A one-dimensional cluster ABCD with contact forces

The real line holds one particle A of mass 1, one particle B of mass 4, one particle C of mass 4 and a fixed centre D. H = Σpᵢ²/2mᵢ + Σgᵢⱼδ(xᵢ − xⱼ) over six pairs (ħ = 1), where g(AB) = −1, g(AC) = −2, g(AD) = −4, g(BC) = −2, g(BD) = −2 and g(CD) = 1. Is ABCD stable, and where is the bottom E of its spectrum?

Decimal bounds, including those on the margin of stability, are rounded outwards (lower ones down, upper ones up). Percentages come from the printed bounds.

A pair of reduced mass μ has the cusp exp(−κ|x|), with κ = −μg: κ(AB) = 1 × 4/5 = 4/5, κ(AC) = 2 × 4/5 = 8/5, κ(AD) = 4 × 1 = 4, κ(BC) = 2 × 2 = 4, κ(BD) = 2 × 4 = 8 and κ(CD) = −1 × 4 = −4. So AB is bound at −½ × 4/5 × 1 = −2/5, AC is bound at −½ × 8/5 × 2 = −8/5, AD is bound at −½ × 4 × 4 = −8, BC is bound at −½ × 4 × 2 = −4 and BD is bound at −½ × 8 × 2 = −8.

Share each particle's kinetic energy equally among its attractive pairs (three for A, three for B, two for C), which then have reduced masses μ(AB) = 12/5, μ(AC) = 24/11, μ(AD) = 3, μ(BC) = 24/5 and μ(BD) = 12. Dropping the CD repulsion leaves E ≥ −Σμg²/2 = −3474/55 ≥ −63.1637.

Barta: E is at least the least Hψ/ψ of any positive ψ. The product ψ of the six cusps cancels every δ, and decays in each gap at the rate a = Σκ of the pairs spanning it. With vᵢ = −∂ᵢ ln ψ/mᵢ, the twelve orderings up to reflection have
ordering | a | v | Hψ/ψ = −Σ½mv² | probability, rounded to sum to 1
ABCD | 32/5, 88/5, 8 | −32/5, −14/5, 12/5, 0 | −1192/25 | 0.0150
ABDC | 32/5, 88/5, 8/5 | −32/5, −14/5, 0, 2/5 | −912/25 | 0.0750
ACBD | 32/5, 24/5, 8 | −32/5, 2/5, −4/5, 0 | −552/25 | 0.0550
ACDB | 32/5, 24/5, 64/5 | −32/5, 2/5, 0, 16/5 | −1032/25 | 0.0344
ADBC | 32/5, 32/5, 8/5 | −32/5, 0, 6/5, 2/5 | −592/25 | 0.2064
ADCB | 32/5, 32/5, 64/5 | −32/5, 0, −8/5, 16/5 | −1152/25 | 0.0258
BACD | 64/5, 88/5, 8 | −16/5, −24/5, 12/5, 0 | −1088/25 | 0.0075
BADC | 64/5, 88/5, 8/5 | −16/5, −24/5, 0, 2/5 | −808/25 | 0.0375
BCAD | 64/5, 32/5, 8 | −16/5, 8/5, −8/5, 0 | −672/25 | 0.0206
BDAC | 64/5, 24/5, 8/5 | −16/5, 0, 16/5, 2/5 | −648/25 | 0.1376
CABD | 8/5, 24/5, 8 | −2/5, −16/5, −4/5, 0 | −168/25 | 0.2201
CBAD | 8/5, 32/5, 8 | −2/5, −6/5, −8/5, 0 | −112/25 | 0.1651
The least value, in ABCD, proves E ≥ −1192/25 = −47.6800. The probabilities go as 1/Πa, and averaging with their unrounded values gives E ≤ −20.0403.

The v need not be a gradient. Squaring ∂ᵢ + mᵢvᵢ proves E ≥ −max Σ½mv² whenever the separation speeds of two neighbours, before and after their exchange, add up to at least −2g: 2 for AB, 4 for AC, 8 for AD, 4 for BC, 4 for BD and −2 for CD. The centre D keeps v = 0. The optimum rounds to this, with v reversed and negated in mirror images.
ordering | v | Σ½mv²
ABCD | −4.84, −1.66, 2.34, 0 | 28.1752
ABDC | −5.72, −2.41, 0, 0.34 | 28.2066
ACBD | −6.48, −1.35, −1.35, 0 | 28.2852
ACDB | −5.19, 0.56, 0, 2.65 | 28.14025
ADBC | −5.6, 0, 1.59, 1.92 | 28.109
ADCB | −5.31, 0, −1.44, 2.23 | 28.19105
BACD | −2.25, −3.43, 2.47, 0 | 28.20925
BADC | −3.03, −4.34, 0, 0.47 | 28.2214
BCAD | −3.41, −0.79, −2.69, 0 | 28.12245
BDAC | −2.66, 0, 3.66, 1.91 | 28.1452
CABD | −2.88, −4.01, −1.34, 0 | 28.22005
CBAD | −3.11, −1.73, −2.4, 0 | 28.21
In ADBC, for instance, AD has 5.6 + 2.4 = 8 with DABC, DB has 1.59 + 2.41 = 4 with ABDC and BC has 0.33 + 3.67 = 4 with ADCB. Hence E ≥ −28.2852.

For an upper bound, let the rate in a gap depend freely on the two groups that it separates: a = 5.8 for A–BCD, 11.7 for B–ACD, 5.5 for C–ABD, 13 for D–ABC, 16.3 for AB–CD, 8.6 for AC–BD and 10.7 for AD–BC.
ordering | probability, rounded to sum to 1 | v | Σ½mv² | contacts Σga
ABCD | 0.0478 | −5.8, −2.625, 0.825, 0 | 31.96 | −5.8 − 32.6 + 13 = −25.4
ABDC | 0.1131 | −5.8, −2.625, 0, 1.375 | 34.38 | −5.8 − 32.6 + 5.5 = −32.9
ACBD | 0.0907 | −5.8, −0.7, −1.1, 0 | 20.22 | −11.6 − 17.2 − 26 = −54.8
ACDB | 0.1007 | −5.8, −0.7, 0, 2.925 | 34.91 | −11.6 + 8.6 − 23.4 = −26.4
ADBC | 0.1722 | −5.8, 0, 1.3, 1.375 | 23.98 | −23.2 − 21.4 − 11 = −55.6
ADCB | 0.0810 | −5.8, 0, −0.25, 2.925 | 34.06 | −23.2 + 10.7 − 23.4 = −35.9
BACD | 0.0237 | −2.925, −4.6, 0.825, 0 | 29.05 | −11.7 − 32.6 + 13 = −31.3
BADC | 0.0561 | −2.925, −4.6, 0, 1.375 | 31.47 | −11.7 − 65.2 + 5.5 = −71.4
BCAD | 0.0361 | −2.925, 0.25, −2.3, 0 | 19.88 | −23.4 − 21.4 − 52 = −96.8
BDAC | 0.1062 | −2.925, 0, 3.1, 1.375 | 25.70 | −23.4 − 34.4 − 11 = −68.8
CABD | 0.0956 | −1.375, −3.1, −1.1, 0 | 11.01 | −11 − 8.6 − 26 = −45.6
CBAD | 0.0768 | −1.375, −1.3, −2.3, 0 | 9.806 | −11 − 10.7 − 52 = −73.7
The unrounded entries give E ≤ −25.2555, and sums of 3, 8 and 24 such functions give −25.7750, −25.9853 and −26.1111 (1.0 s).

Against E ≤ −26.1111, relative gaps are 142% for shared kinetic energy, 83% for Barta and 7.9% for the unrounded v, whose bound is −28.1794 (40 ms). Dropping the CD repulsion lowers that to −31.082. Uncertified, the optimum's multipliers (and the trial state) give probability 0.142 (0.167) to ADBC, 0.130 (0.129) to ABDC and 0.089 (0.111) to BDAC, the trial state's three likeliest orderings, while ⟨δ⟩ is 3.71 (3.56) for AB, 3.53 (3.11) for AC, 4.90 (4.80) for AD, 5.01 (4.52) for BC, 8.67 (8.68) for BD and 1.36 (3.18) for CD.

The same bound on the fragments gives thresholds of at least −18.9868 for C + ABD, at least −12.4198 for A + BCD, −12 for AD + BC, at least −11.5864 for B + ACD, −48/5 for AC + BD, at least −7.2188 for D + ABC and −2/5 for AB + CD. So ABCD is stable, by at least 7.1243, or about 27% of |E|.